Bounds from closed walks for the Hubbard model on a two-dimensional net with 12-rings and three sites per cell at n = 1

Spin-½ electrons move on an infinite two-dimensional lattice with sites A, B and C in each cell. Each cell's bonds, with the far end's cell offset in brackets, are of two types:
  α: A–B, A–C
  β: B–B(0,1), C–C(1,1)
Coordination numbers are 2 for A, and 3 for B and C.

  H = −Σ_bonds t T_ij + Σ_sites U d_i,

with T_ij = Σ_σ (c†_iσ c_jσ + h.c.), n_i = n_i↑ + n_i↓ and d_i = n_i↑ n_i↓. Here t = 1 and U = 6. There is n = 1 electron per site, and e is the ground-state energy per site. What do closed walks prove about e and ⟨d⟩?

Bounds are rounded outwards (lower ones down, upper ones up). Gaps come from the printed bounds, as does the percentage after “at least”, which is rounded down.

The Langer–Mattis bound. The lattice is bipartite, so averaging over particle–hole conjugation makes every ⟨n_iσ⟩ = ½. Then b_iσ = (2n_i,−σ − 1)c_iσ has {b, b†} = 1 and ⟨{c, b†}⟩ = 0, so c and b obey Pauli's principle as two orbitals would. Since d = (c†b + b†c)/4 + n_σ/2, H is quadratic in them apart from U/4 per site, and a level ε of the hopping matrix gives the block [[ε, 0.75], [0.75, 0]] for each spin. Filling the negative levels gives
  e ≥ 1.5 − avg √(ε² + 2.25),
where avg is the mean over that matrix's spectrum. The Fermi sea in a staggered magnetic field ±Δ has ⟨d_i⟩ = ¼ − m_i², m_i being its staggered shift of ⟨n_i↑⟩. With |U|m² ≥ 2Δm − Δ²/|U|,
  e ≤ 1.5 + Δ²/6 − avg √(ε² + Δ²).

At wave vector k the levels solve ε³ + (2 cos k₂ + 2 cos(k₁ + k₂))ε² − (2 − 2 cos k₁ − 2 cos(k₁ + 2k₂))ε − 2 cos k₂ − 2 cos(k₁ + k₂) = 0. Let w count the walks of j steps to each site. Then Σw², averaged over the start, is M_2j = avg ε^2j.
  From A, by j:
    1: 1 on B, C. Σw² = 2.
    2: 2 on A; 1 on C(−1,−1), B(0,−1), B(0,1), C(1,1). Σw² = 8.
    3: 4 on B, C; 1 on C(−2,−2), A(−1,−1), B(0,−2), A(0,−1), A(0,1), B(0,2), A(1,1), C(2,2). Σw² = 40.
    4: 8 on A; 6 on C(−1,−1), B(0,−1), B(0,1), C(1,1); 1 on C(−3,−3), A(−2,−2), B(−1,−1), B(0,−3), A(0,−2), C(0,−1), C(0,1), A(0,2), B(0,3), B(1,1), A(2,2), C(3,3). Σw² = 220.
    5: 20 on B, C; 8 on 4 sites; 7 on 4 sites; 1 on 20 sites. Σw² = 1272.
    6: 40 on A; 35 on 4 sites; 10 on 4 sites; 9 on 8 sites; 2 on 4 sites; 1 on 28 sites. Σw² = 7592.
  From B (and likewise C), by j:
    1: 1 on B(0,−1), A, B(0,1). Σw² = 3.
    2: 3 on B; 1 on B(0,−2), A(0,−1), C, A(0,1), B(0,2). Σw² = 14.
    3: 5 on B(0,−1), B(0,1); 4 on A; 1 on C(−1,−1), B(0,−3), A(0,−2), C(0,−1), C(0,1), A(0,2), B(0,3), C(1,1). Σw² = 74.
    4: 14 on B; 7 on B(0,−2), B(0,2); 6 on A(0,−1), C, A(0,1); 1 on C(−2,−2), C(−1,−2), A(−1,−1), C(−1,0), B(0,−4), A(0,−3), C(0,−2), C(0,2), A(0,3), B(0,4), C(1,0), A(1,1), C(1,2), C(2,2). Σw² = 416.
    5: 27 on B(0,−1), B(0,1); 20 on A; 9 on B(0,−3), B(0,3); 8 on 6 sites; 1 on 24 sites. Σw² = 2428.
    6: 74 on B; 44 on B(0,−2), B(0,2); 36 on C; 35 on A(0,−1), A(0,1); 11 on B(0,−4), B(0,4); 10 on 10 sites; 9 on A(−1,−1), A(1,1); 2 on 4 sites; 1 on 32 sites. Σw² = 14546.
So M_2 = (2 + 2 × 3)/3 = 8/3, M_4 = (8 + 2 × 14)/3 = 12, M_6 = (40 + 2 × 74)/3 = 188/3, M_8 = (220 + 2 × 416)/3 = 1052/3, M_10 = 6128/3 and M_12 = 12228.

In x = ε², the square root has negative even derivatives and positive odd ones. So Gauss's quadrature overestimates its mean, and Radau's, with an extra node at x = 0, underestimates it.
  One Gauss node, at M_2: e ≥ 1.5 − √(8/3 + 2.25) ≥ −0.7174.
  One Radau node, at M_4/M_2 = 4.5 with weight M_2²/M_4 = 16/27, and Δ = 2.6: 1.5 + 169/150 − (11/27) × 2.6 − (16/27)√(4.5 + 6.76) gives e ≤ −0.4210.
More nodes are zeros of the orthogonal polynomials P_(j+1) = εP_j − a_j P_(j−1), with a_j = 8/3, 11/6, 39/22, 236/143, 2783/1534, 5551/2714. Each sum is of weight × square root, and its bound is certified from unrounded values.
  Gauss, to M_6: 11x² − 69x + 52 = 0 at 0.87594 and 5.39678; 0.60390 × 1.76803 + 0.39610 × 2.76528 ≈ 2.16304, so e ≥ −0.6631.
  Radau, to M_8, Δ = 2.6: 13x² − 103x + 158 = 0 at 2.08007 and 5.84301; 0.24894 × 2.60000 + 0.45756 × 2.97323 + 0.29350 × 3.55007 ≈ 3.04962, so e ≤ −0.4229.
  Gauss, to M_10: 118x³ − 1149x² + 2777x − 1012 = 0 at 0.44137, 3.17399 and 6.12192; 0.42788 × 1.64054 + 0.34759 × 2.32895 + 0.22453 × 2.89343 ≈ 2.16114, so e ≥ −0.6612.
  Radau, to M_12, Δ = 2.6: 23x³ − 271x² + 914x − 769 = 0 at 1.26468, 4.15470 and 6.36323; 0.18509 × 2.60000 + 0.37301 × 2.83279 + 0.27937 × 3.30374 + 0.16253 × 3.62260 ≈ 3.04964, so e ≤ −0.4229.
Walks of 16 steps give −0.6611 ≤ e ≤ −0.4229, and of 24 or 32 steps give −0.6610 ≤ e ≤ −0.4229, in <0.1 s. By Radau's rule the lower formula is at most −0.6609.

Anderson's bound instead spreads one cell of H − μN over equivalent terms of an operator h on the sites B00 A01 B01 A02 B02 B03, numbered from 1, and takes its lowest level over all particle numbers. Sites are named by position, so B10 is site B of cell (1,0). The best weights, at μ = 2.98, round to
  h = −2(T_23 + T_45)/2 − 0.95(T_13 + T_56)/2 − 1.05 T_35 + 6(d_2 + d_4)/2 − 0.01(d_1 + d_6)/2 + 12.01(d_3 + d_5)/2 − 2.98(n_2 + n_4)/2 + 0.03(n_1 + n_6)/2 − 5.99(n_3 + n_5)/2.
With 0, 1, 2, … electrons the lowest levels are about 0.00, −4.44, −7.77, −9.51, −10.931, −10.945, −10.964, −10.920, −10.88, −9.44, −7.68, −4.33, 0.12. The proved minimum gives e ≥ [−10.9638 + 2.98 × 3]/3 = −0.6746.
Below, U varies, and the best bounds' gap is relative to |upper bound|.
U | Langer–Mattis | cluster | upper bound | gap
1.5 | −1.1355 | −1.2958 | −1.0559 | 7.5%
3 | −0.9286 | −1.0298 | −0.7425 | 25%
6 | −0.6610 | −0.6746 | −0.4229 | 56%
12 | −0.4007 | −0.3663 | −0.2194 | 67%
24 | −0.2158 | −0.1859 | −0.1107 | 68%
The cluster is better at U = 12 and 24. At large U the two formulas tend to −(16/3)/|U| and −(8/3)/|U|.

At U = 6, a matrix-product state of bond dimension 120 on independent strips improves the upper bound to −0.4613, so at least 16% of the gap between the two 32-step bounds lies on the upper side. Thus −0.6610 ≤ e ≤ −0.4613. The lower bound comes from walks of 32 steps, by a separate certificate that is not shown. Since e is concave in U with slope ⟨d⟩, the chord to U = 12 gives ⟨d⟩ ≥ (−0.3663 + 0.4613)/6 ≥ 0.015, and that to U = 1.5 gives ⟨d⟩ ≤ (−0.4613 + 1.1355)/4.5 ≤ 0.150. Uncertified, the lower formula's slope is 0.067, and the best trial state has 0.063.